Classical spins with Kitaev and off-diagonal terms on the hyperoctagon lattice, with J₁, K₁ and Γ₁

The infinite hyperoctagon lattice has sites (1,0,−1), (0,0,0), (−1,1,0), (0,−1,1), repeated with periods (2,2,2), (2,−2,2) and (−2,2,2), with metric R² = x² + y² + z². Each site has a classical unit vector S in three dimensions, and each pair of class 1 has the energy J₁ S·S′ + K₁ S_γS′_γ − Γ₁ n_αn_β(S_αS′_β + S_βS′_α). For the separation (x, y, z) from S to S′, n is the shortest integer vector along it, γ is the axis on which n vanishes, and α, β are the axes on which n is not zero.

class | R² | example | pairs per site
1 | 2 | (0,0,0) to (−1,1,0) | 3/2

Bound the ground-state energy per site, E₀, for (J₁, K₁, Γ₁) = (2, 2, −3), (−1, 3, −3), (−4, −5, −6) and (−6, 1, −4).

Decimal bounds are rounded outwards (lower ones down, upper ones up). Gaps come from the printed bounds.

The Luttinger–Tisza method relaxes |S| = 1 on every site to ⟨|S|²⟩ = 1 on average. The energy is then a quadratic form in Fourier modes, so E₀ ≥ min λ(k), where λ is the lowest eigenvalue of Λ = ½ Σ M e^(ik·r), summed over the separations r from one sublattice to another, with M the matrix of a bond S·MS′. Here k·r = ux + vy + wz, and the sublattices are those of (0,0,0), (0,−1,1), (1,0,−1) and (−1,1,0). The nonzero upper entries are
Λ(1x,2x) = (1/2)J₁ e^(i(−v+w)) + (1/2)K₁ e^(i(−v+w))
Λ(1x,3x) = Λ(1z,3z) = (1/2)J₁ e^(i(u−w))
Λ(1x,3z) = Λ(1z,3x) = (1/2)Γ₁ e^(i(u−w))
Λ(1x,4x) = Λ(1y,4y) = (1/2)J₁ e^(i(−u+v))
Λ(1x,4y) = Λ(1y,4x) = (1/2)Γ₁ e^(i(−u+v))
Λ(1y,2y) = Λ(1z,2z) = (1/2)J₁ e^(i(−v+w))
Λ(1y,2z) = Λ(1z,2y) = (1/2)Γ₁ e^(i(−v+w))
Λ(1y,3y) = (1/2)J₁ e^(i(u−w)) + (1/2)K₁ e^(i(u−w))
Λ(1z,4z) = (1/2)J₁ e^(i(−u+v)) + (1/2)K₁ e^(i(−u+v))
Λ(2x,3x) = Λ(2y,3y) = (1/2)J₁ e^(i(−u−v))
Λ(2x,3y) = Λ(2y,3x) = −(1/2)Γ₁ e^(i(−u−v))
Λ(2x,4x) = Λ(2z,4z) = (1/2)J₁ e^(i(u+w))
Λ(2x,4z) = Λ(2z,4x) = −(1/2)Γ₁ e^(i(u+w))
Λ(2y,4y) = (1/2)J₁ e^(i(u+w)) + (1/2)K₁ e^(i(u+w))
Λ(2z,3z) = (1/2)J₁ e^(i(−u−v)) + (1/2)K₁ e^(i(−u−v))
Λ(3x,4x) = (1/2)J₁ e^(i(−v−w)) + (1/2)K₁ e^(i(−v−w))
Λ(3y,4y) = Λ(3z,4z) = (1/2)J₁ e^(i(−v−w))
Λ(3y,4z) = Λ(3z,4y) = −(1/2)Γ₁ e^(i(−v−w))

Symmetric points of the zone, with some exact eigenvalues, are:
k₁ = (0°, 0°, 0°): (K₁ − J₁ − 2Γ₁)/2, (Γ₁ − J₁ − K₁)/2 (×3), (K₁ + Γ₁ − J₁)/2 (×2), and six more
k₂ = (90°, 0°, 0°): (J₁ − K₁ − Γ₁)/2 (×2), (J₁ + K₁ − Γ₁)/2 (×3), (J₁ − K₁ + 2Γ₁)/2, and six more
k₃ = (45°, 45°, 0°)
k₄ = (45°, 45°, 45°)

For (2, 2, −3), the largest singular value of M is 5 in class 1, so term by term E₀ ≥ −(3/2)·5 = −15/2.
In floating point, λ = −7/2, −4.8423, −5.5499, −4.9749 at the symmetric points. The least found is −5.5499, at k₃. A grid of N steps along each reciprocal period misses at most B(2π/N)²/8, where B sums bounds on Λ's second derivatives in those phases. With B = 87/32, the grids N = 8, 64, 8192 (refined only where needed, in interval arithmetic) each have the least λ = −5.54987, and so prove E₀ ≥ −5.76, −5.5532, −5.5499, in 9 s.
Noncoplanar spins, optimized in the 16-site cell with periods (0,4,0), (4,0,4), (4,0,−4) (directions not listed), have energies per site, coupling by coupling, of (−1.9768, −0.9036, −2.6694) and E ≤ −5.5498. So −5.5499 ≤ E₀ ≤ −5.5498. Relative to the size of the upper bound, the gaps were 35% (terms) and 0.0018% (Luttinger–Tisza, all from the grid and rounding).

For (−1, 3, −3), the largest singular value of M is 4 in class 1, so term by term E₀ ≥ −(3/2)·4 = −6.
Here λ = −5/2, −5, −3.8366, −3.0844 at the symmetric points. The least found is −5, at k₂. With B = 33/16, the grids N = 8, 64, 8192 each have the least λ = −5, and so prove E₀ ≥ −5.16, −5.0025, −5.0001, in 0.8 s.
Noncoplanar spins with periods (4,0,0), (0,4,0), (0,0,4), pointing along [−1,−1,−1] at (0,0,0); [−1,−1,1] at (3,1,0); [1,−1,−1] at (0,3,1); [−1,1,−1] at (1,0,3); [1,−1,1] at (3,2,1); [1,1,1] at (2,2,2); [1,1,−1] at (1,3,2); [−1,1,1] at (2,1,3), have energies (−1/2, −3/2, −3) and E = −5. So −5.0001 ≤ E₀ ≤ −5. The gaps were 20% (terms) and 0.0020% (Luttinger–Tisza, all from the grid and rounding).

For (−4, −5, −6), the largest singular value of M is 10 in class 1, so term by term E₀ ≥ −(3/2)·10 = −15.
Here λ = −9.5554, −8.5554, −10.2569, −10.3763 at the symmetric points. The least found is −10.6061, at k = (59.6°, 30.4°, 30.4°). With B = 177/32, the grids N = 8, 64, 8192 have the least λ = −10.5683, −10.6056, −10.60606, and so prove E₀ ≥ −11.00, −10.6123, −10.6061, in 10 s. The eigenvector there would need |S|² in about the ratio 1 : 0.77 : 1 : 1 on the sublattices.
Noncoplanar spins, optimized in the 12-site cell with periods (2,2,2), (4,0,−4), (0,4,−4) (directions not listed), have energies (−3.37347, −2.34398, −4.75911) and E ≤ −10.4765. So −10.6061 ≤ E₀ ≤ −10.4765. The gaps were 43% (terms) and 1.2% (Luttinger–Tisza).

For (−6, 1, −4), the largest singular value of M is 10 in class 1, so term by term E₀ ≥ −(3/2)·10 = −15.
Here λ = −9.0887, −15/2, −8.4635, −8.3841 at the symmetric points. The least found is −9.1903, at k = (12.8°, 0°, 0°). With B = 165/32, the grids N = 8, 64, 8192 have the least λ = −9.1588, −9.1896, −9.1903, and so prove E₀ ≥ −9.56, −9.1959, −9.1904, in 10 s. The eigenvector there is elliptical, with axis ratio 0.71 on the first sublattice.
Noncoplanar spins with periods (2,2,2), (2,−2,2), (−2,2,2), pointing along [144,979,144] at (0,0,0); [144,979,−144] at (3,1,0); [−144,979,144] at (0,3,1); [−144,979,−144] at (1,0,3), have energies (−8.50229, 0.45852, −1.04495) and E ≤ −9.0887. So −9.1904 ≤ E₀ ≤ −9.0887. The gaps were 65% (terms) and 1.1% (Luttinger–Tisza).